The Neumann gap of a polyomino of 26 squares

· · · A B · · ·
C D E F G H I ·
· · · J K L M ·
· N O P Q R S T
U V W X Y · · ·
· · Z · · · · ·

With ∂ψ/∂n = 0 on the boundary of these 26 unit squares, the continuum −∇² has λ₁ = 0. Bound λ₂. How good are the upper bounds from its area and moments?

Bounds are rounded outwards (lower ones down, upper ones up). Widths and ratios come from the printed bounds.

Let m be the mean of ψ on a square. Over adjacent pairs, Σ(m − m′)² ≤ ∫|∇ψ|², and the variance within the squares is at most ∫|∇ψ|²/π². Adding the variances between and within them gives 1/λ₂ ≤ 1/a + 1/π², where a is the gap of the squares' graph Laplacian.

Dropping BG, GK, HL, IM, PQ, QR, RS, VW, WX and XY leaves a tree. Join every pair of squares by its path. By Cauchy–Schwarz, 26/a is at most the largest total length of the paths through one link.

link | smaller side | sizes | each side's summed distances to it | total length
FJ | ABCDEFGHI | 9, 17 | 15, 47 | 9×17 + 17×15 + 9×47 = 831
JP | NOPUVWXZ | 8, 18 | 16, 47 | 8×18 + 18×16 + 8×47 = 808
JK | KLMQRSTY | 8, 18 | 15, 48 | 8×18 + 18×15 + 8×48 = 798
OP | NOUVWZ | 6, 20 | 9, 66 | 6×20 + 20×9 + 6×66 = 696
KL | LMRST | 5, 21 | 7, 69 | 5×21 + 21×7 + 5×69 = 597
LM | MST | 3, 23 | 3, 91 | 3×23 + 23×3 + 3×91 = 411
NO | NUV | 3, 23 | 3, 89 | 3×23 + 23×3 + 3×89 = 405
EF | CDE | 3, 23 | 3, 73 | 3×23 + 23×3 + 3×73 = 357
FG | GHI | 3, 23 | 3, 73 | 3×23 + 23×3 + 3×73 = 357
MS | ST | 2, 24 | 1, 114 | 2×24 + 24×1 + 2×114 = 300
NV | UV | 2, 24 | 1, 112 | 2×24 + 24×1 + 2×112 = 296
DE | CD | 2, 24 | 1, 96 | 2×24 + 24×1 + 2×96 = 264
GH | HI | 2, 24 | 1, 96 | 2×24 + 24×1 + 2×96 = 264
OW | WZ | 2, 24 | 1, 92 | 2×24 + 24×1 + 2×92 = 256
KQ | QY | 2, 24 | 1, 78 | 2×24 + 24×1 + 2×78 = 228
AF | AB | 2, 24 | 1, 76 | 2×24 + 24×1 + 2×76 = 224
ST | T | 1, 25 | 0, 138 | 25 + 138 = 163
UV | U | 1, 25 | 0, 136 | 25 + 136 = 161
CD | C | 1, 25 | 0, 120 | 25 + 120 = 145
HI | I | 1, 25 | 0, 120 | 25 + 120 = 145
WZ | Z | 1, 25 | 0, 116 | 25 + 116 = 141
QY | Y | 1, 25 | 0, 102 | 25 + 102 = 127
AB | B | 1, 25 | 0, 100 | 25 + 100 = 125
LR | R | 1, 25 | 0, 96 | 25 + 96 = 121
PX | X | 1, 25 | 0, 80 | 25 + 80 = 105

So a ≥ 26/831 and λ₂ ≥ 0.0311. The full Laplacian has the diagonal (2, 2, 1, 2, 2, 4, 4, 3, 2, 3, 4, 4, 3, 2, 3, 4, 4, 3, 3, 1, 1, 3, 4, 3, 2, 1). With 0.124 taken off it, the pivots are 1.88, 1.34, 0.876, 0.734, 0.514, 1.19, 1.49, 2.20, 1.42, 0.730, −3.16, 5.40, 2.29, 1.88, 2.34, 3.82, 3.91, 2.50, 1.96, 0.366, 0.876, 1.07, 1.92, 1.83, 1.02, 0.011. Only K's is negative, so a > 0.124 and λ₂ ≥ 0.122. From above, try a bilinear ψ with these corner values:

  ·   ·   ·   9   8   8   ·   ·   ·
 23  21  16  10   7   6   4   4   ·
 23  21  16   7   4   4   4   4   ·
  · −15 −13  −5  −1   1   3   3   4
−19 −17 −14 −10  −5  −2   2   3   4
−19 −18 −15 −12  −7  −5   ·   ·   ·
  ·   · −14 −15   ·   ·   ·   ·   ·

Summed from A to Z, ∫|∇ψ|² = (28 + 16 + 24 + 150 + 360 + 108 + 40 + 16 + 0 + 484 + 106 + 34 + 6 + 52 + 286 + 244 + 112 + 82 + 4 + 6 + 16 + 60 + 88 + 174 + 76 + 28)/6 = 1300/3, ∫ψ² = (2614 + 1900 + 17436 + 12396 + 5580 + 1818 + 1012 + 736 + 576 + 286 + 196 + 340 + 444 + 7858 + 4108 + 1114 + 166 + 76 + 274 + 444 + 11998 + 9246 + 5896 + 2688 + 850 + 7066)/36 = 48559/18 and ∫ψ = −1/4. Without its mean, ψ gives λ₂ ≤ 0.161. On triangles of diameter h, Crouzeix–Raviart elements with Liu's correction, and conforming linear ones, give these lower and upper bounds:

h | edges | lower | upper | width/upper | time
1 | 173 | 0.132 | 0.162 | 19% | 9 ms
1/2 | 658 | 0.140 | 0.153 | 8.5% | 20 ms
1/4 | 2564 | 0.1440 | 0.1485 | 3.0% | 40 ms
1/8 | 10120 | 0.1453 | 0.1471 | 1.2% | 0.3 s (also bounding λ₃ to λ₆)

From the picture's lower left corner, the centroid is (99/26, 41/13), the variances of x and y are 7309/2028 and 976/507, and their covariance is 70/169. So 4x + y, less its mean, gives λ₂ ≤ 0.271, which is 1.8 times the table's 0.1471. The disc of equal area (Szegő–Weinberger) gives 1.8412²π/26 ≤ 0.410, or 2.8 times.